The 3pπ level of ClLi¹⁹⁺ at R = 1.5 bohr

An electron in ℝ³ has H = −½Δ − 17/r_A − 3/r_B in atomic units, with A and B fixed 1.5 apart. In ξ = (r_A+r_B)/1.5 and η = (r_B−r_A)/1.5, 3pπ has axial angular momentum m = 1, one node in ξ and no node in η. We enclose the 3pπ eigenvalue E.

Bounds are rounded outwards (lower ones down, upper ones up). Gaps and percentages come from the printed numbers, unless stated otherwise.

At R = 0 the level is the 3p state of charge 20, at −200/9. At large R, 3pπ becomes A's n = 3 parabolic state with n₁ = 1, n₂ = 0, at −289/18. The multipole series −289/18 − 3/R + 27/(34R²) + 27/(289R³) estimates −17.675, without proof.

With E = −(8/9)p², 2r_Ar_B(H−E) splits into
X = −∂(ξ²−1)∂ + 1/(ξ²−1) + p²(ξ²−1) − 30ξ on ξ > 1 and Y = −∂(1−η²)∂ + 1/(1−η²) + p²(1−η²) − 21η on |η| < 1.
Let α be X's second eigenvalue, and β Y's lowest. Both grow with p, and they cancel at the p of 3pπ. So any p and λ with α ≥ λ ≥ −β prove E ≥ −(8/9)p², and the reverse inequalities prove the reverse.

For a lower bound take p = 4.5 and λ = 0.85, and put ν = 30/2p = 10/3 and x = 9(ξ−1). Expand in Laguerre functions, f = √x e^(−x/2) Σ cₖLₖ⁽¹⁾(x), whose squared norms go as the binomials C(k+1,1). X is the diagonal 18(k+1) − ν(ν−1) − 30, plus D†D with D = x d/dx + x/2 − 7/3, minus 4.5/(x+18). D†D is a sum of squares that link neighbouring k. The last term is −1/4 plus more squares, since f²x/(x+18) is the minimum of (f−d)² + xd²/18 over a second series d with coefficients dₖ. Dropping the squares that reach k ≥ 3 can only lower X − 0.85. It leaves a diagonal tail ≥ 33.1 and this form, exact in the proof and rounded here:
−20.88c₀² − 5.756c₁² + 45.37c₂² + (1.833c₀ + 2c₁)² + 2(0.8333c₁ + 3c₂)² + 0.25(c₀ − d₀)² + 0.5(c₁ − d₁)² + 0.75(c₂ − d₂)² + 0.02778(d₀ − d₁)² + 0.08333(d₁ − d₂)².
Gaussian elimination, here and below on the exact form, gives the pivots 0.278 (d₀), −17.5 (c₀), 0.608 (d₁), 0.482 (c₁), 0.812 (d₂), 12.3 (c₂). Each negative one counts an eigenvalue under λ, and with one negative pivot, α ≥ 0.85.

On series Σ (2l+1)uₗPₗ⁽¹⁾(η) of associated Legendre functions, Y + 0.85 has the form Σ C(l+1,2)[(2l+1)(l²+l−20.15)uₗ² + 21(l+2)(uₗ−uₗ₊₁)² + 20.25(l+2)(l+3)(uₗ−uₗ₊₂)²/(2l+3)]. Dropping the squares that reach l ≥ 7 leaves a tail ≥ 35.85 and this symmetric 6×6 band matrix:
l | diagonal | to l+1 | to l+2 | pivot
1 | 57.15 | −63 | −48.6 | 57.2
2 | 276.3 | −252 | −173.6 | 207
3 | 993.3 | −630 | −405 | 501
4 | 2823 | −1260 | −773.2 | 1108
5 | 5495 | −2205 | – | 1640
6 | 8943 | – | – | 570
With no negative pivot, β ≥ −0.85 and E ≥ −(8/9)(4.5)² ≥ −18.00.

For an upper bound keep every square, but set the coefficients with k ≥ 3 or l ≥ 7 to zero, which can only raise α and β. At p = 4.45, λ = 0.4 and ν = 300/89, X − 0.4 gives
−20.84c₀² − 6.083c₁² + 44.28c₂² + (1.871c₀ + 2c₁)² + 2(0.8708c₁ + 3c₂)² + 3(−0.1292c₂)² + 0.25(c₀ − d₀)² + 0.5(c₁ − d₁)² + 0.75(c₂ − d₂)² + 0.02809(d₀ − d₁)² + 0.08427(d₁ − d₂)² + 0.1685d₂²,
with pivots 0.278 (d₀), −17.3 (c₀), 0.610 (d₁), 0.323 (c₁), 0.976 (d₂), −21.6 (c₂), so α < 0.4. Y + 0.4 gives Σ C(l+1,2)[(2l+1)(l²+l−20.6)uₗ² + 21(l+2)(uₗ−uₗ₊₁)² + 19.8025(l+2)(l+3)(uₗ−uₗ₊₂)²/(2l+3)], which is about −1917 at (u₁, u₂, u₃, u₄, u₅, u₆) = (50, 32, 16, 7, 3, 1). So β < −0.4 and E < −17.60.

Keeping N Laguerre and L Legendre terms, and tuning p, gives these bounds on E. The spreads are the distances between the two bounds on α, and on β, at the true p.
N | L | α spread | β spread | lower | upper | gap/(−E) | time
0 | 0 | – | – | −37.9 | none | – | 7 ms
3 | 2 | 0.0002 | 24 | −31.7 | −13.8 | 101% | 9 ms
3 | 4 | 0.0002 | 7 | −22.5 | −17.1 | 30% | 7 ms
3 | 6 | 0.0002 | 0.4 | −17.96 | −17.68 | 1.6% | 8 ms
3 | 8 | 0.0002 | 0.006 | −17.7144 | −17.7107 | 0.021% | 8 ms
3 | 10 | 0.0002 | 4×10⁻⁵ | −17.71109 | −17.71095 | 0.00079% | 8 ms
4 | 12 | 1×10⁻⁶ | 9×10⁻⁸ | −17.71098633 | −17.71098546 | 4.9×10⁻⁶% | 8 ms
The first row, with no squares, solves 8p + 15/p − 225/p² = 49.25. With long cuts but one whole group of squares omitted, the bound is −24.3 without p²(1−η²) (37% too low), −20.7 without 21(1−η) (17% too low), −19.3 without D†D (9.0% too low) and −17.735 without the differences of the dₖ (0.14% too low). The estimate −17.675 was 0.20% too high.

Uncertified, the eigenfunctions of X and Y for 3pπ have ⟨ξ⟩ = 1.452, ⟨ξ²⟩ = 2.230, ⟨η⟩ = 0.798 and ⟨η²⟩ = 0.657. So ⟨1/r_A⟩ = (4/3)(1.452 + 0.798)/(2.230 − 0.657) = 1.91, ⟨1/r_B⟩ = (4/3)(1.452 − 0.798)/(2.230 − 0.657) = 0.554. Their unrounded values give ⟨−½Δ⟩ = 16.4 and, by the virial theorem, dE/dR = 0.89.

Going through the united atom's n = 3 shell, cuts that reach a gap of 0.01% before rounding give:
level | ξ, η nodes | p | N | L | E
3sσ | 2, 0 | 4.4 | 4 | 9 | [−17.529, −17.527]
3pσ | 1, 1 | 4.5 | 3 | 11 | [−17.970, −17.967]
3pπ | 1, 0 | 4.5 | 3 | 9 | [−17.712, −17.710]
3dσ | 0, 2 | 4.7 | 3 | 11 | [−19.269, −19.266]
3dπ | 0, 1 | 4.5 | 3 | 10 | [−18.362, −18.360]
3dδ | 0, 0 | 4.5 | 2 | 9 | [−17.963, −17.961]
This proves 3dσ < 3dπ < 3pσ < 3dδ < 3pπ < 3sσ.